Bound states of a waveguide link with two leads

· · · · A · ·
· · B · C D ·
· · E F G H I
· J K · L · ↓
← M · · · · ·

A to M are unit squares. Each arrow continues its row or column to infinity. With hard walls, bound the eigenvalues λₙ of −∇² below the continuum.

Bounds are rounded outwards (lower ones down, upper ones up). Gaps and binding energies come from the printed numbers.

The leads are 1 wide, so the continuum's edge is π² = 9.869604. Hersch's method gives each shared border its own number p, and adds p∫ψ² over that border to the energy on one side and −p∫ψ² on the other, which changes nothing in total. Each piece then separates into intervals with these Robin coefficients at their ends (∞ at walls), and λ₁ is at least the lowest piece's level. The table gives each interval's two coefficients and its ground state, with rounded constants and coordinates measured within the piece, and adds up the exact levels, each rounded down.

piece | x ends: ground state | y ends: ground state | level ≥
A | (∞, ∞): sin(πx) | (−2.5, ∞): sinh(2.46(1−y)) | 9.86 − 6.08 = 3.78
B | (∞, ∞): sin(πx) | (−2.5, ∞): sinh(2.46(1−y)) | 9.86 − 6.08 = 3.78
C | (∞, 0.2): sin(1.69x) | (−0.3, 2.5): sin(0.903(1−y) + 0.35) | 2.85 + 0.81 = 3.66
D | (−0.2, ∞): sin(1.43(1−x)) | (−0.4, ∞): sin(1.26(1−y)) | 2.05 + 1.59 = 3.64
E | (∞, −0.7): sin(0.921x) | (1.3, 2.5): sin(1.65(1−y) + 0.58) | 0.84 + 2.73 = 3.57
F | (0.7, −2.4): cosh(2.42x + 0.30) | (∞, ∞): sin(πy) | −5.87 + 9.86 = 3.99
G | (2.4, 0.4): sin(1.35x + 0.51) | (2.5, 0.3): sin(1.31y + 0.48) | 1.81 + 1.72 = 3.53
H | (−0.4, 1.6): sin(0.630(1−x) + 0.38) | (∞, 0.4): sin(1.79y) | 0.39 + 3.20 = 3.59
I | (−1.6, ∞): sinh(1.43(1−x)) | (2.5, ∞): sin(2.38(1−y)) | −2.04 + 5.66 = 3.62
J | (∞, −1.3): sinh(0.978x) | (1.6, ∞): sin(2.20(1−y)) | −0.96 + 4.83 = 3.87
K | (1.3, ∞): sin(2.12(1−x)) | (∞, −1.3): sinh(0.978y) | 4.49 − 0.96 = 3.53
L | (∞, ∞): sin(πx) | (∞, −2.5): sinh(2.46y) | 9.86 − 6.08 = 3.78
M | (2.5, ∞): sin(2.38(1−x)) | (∞, −1.6): sinh(1.43y) | 5.66 − 2.04 = 3.62

The leads at I and M, with p = −2.5, have π² − 2.5² ≥ 3.61. So λ₁ ≥ 3.53.

Cutting off a lead 1.5 widths down with a Robin wall of coefficient κ leaves a tail that costs at least its threshold minus κ². So λₙ is at least the smaller of that and the cut region's n-th level, which finite elements bound by Lehmann–Goerisch. The same functions, with tails that decay at the rate κ, give upper bounds. Binding is the edge minus the upper bound.

n | κ | lower | upper | binding/edge | gap/binding
1 | 2.419 | 4.01565 | 4.01569 | 59.3% | 0.00068%
2 | 1.549 | 7.46733 | 7.46788 | 24.3% | 0.023%
3 | 1.263 | 8.27267 | 8.27285 | 16.2% | 0.011%
4 | 1.058 | 8.74940 | 8.74962 | 11.3% | 0.020%
5 | 0.9886 | 8.89163 | 8.89185 | 9.91% | 0.023%

Neumann cuts at the arrows' tails leave level 6 at or above 10.63, so exactly five levels lie below the edge. The maps give the trial probabilities in percent (uncertified), with the sign of ψ, or ± where both signs matter.

n = 1, with under 1% in the leads:
 ·  ·  ·  1  ·  ·
 · <1  · 22 18  ·
 · <1  1 33 23  1
<1 <1  ·  1  ·  ·
<1  ·  ·  ·  ·  ·

n = 2, with 1% in the leads:
  ·   ·   ·  <1   ·   ·
  ·  +4   ·  <1  −1   ·
  · +41 +11  +3  −1  <1
+12 +22   ·  <1   ·   ·
 +4   ·   ·   ·   ·   ·

n = 3, with 4% in the leads:
  ·   ·   ·  <1   ·   ·
  ·  <1   ·  ±2 −10   ·
  ·  <1  +8 +30 −13  −9
 −8  −4   ·  +6   ·   ·
 −6   ·   ·   ·   ·   ·

n = 4, with 13% in the leads:
  ·   ·   ·  +1   ·   ·
  ·  −2   ·  +7  ±1   ·
  · −12  −3  +1 −11 −14
+14  ±2   ·  <1   ·   ·
+19   ·   ·   ·   ·   ·

n = 5, with 8% in the leads:
  ·   ·   ·  +4   ·   ·
  ·  +1   · +21  +7   ·
  ·  +8  ±2 −13  −8  −9
 −5  ±1   ·  −4   ·   ·
 −9   ·   ·   ·   ·   ·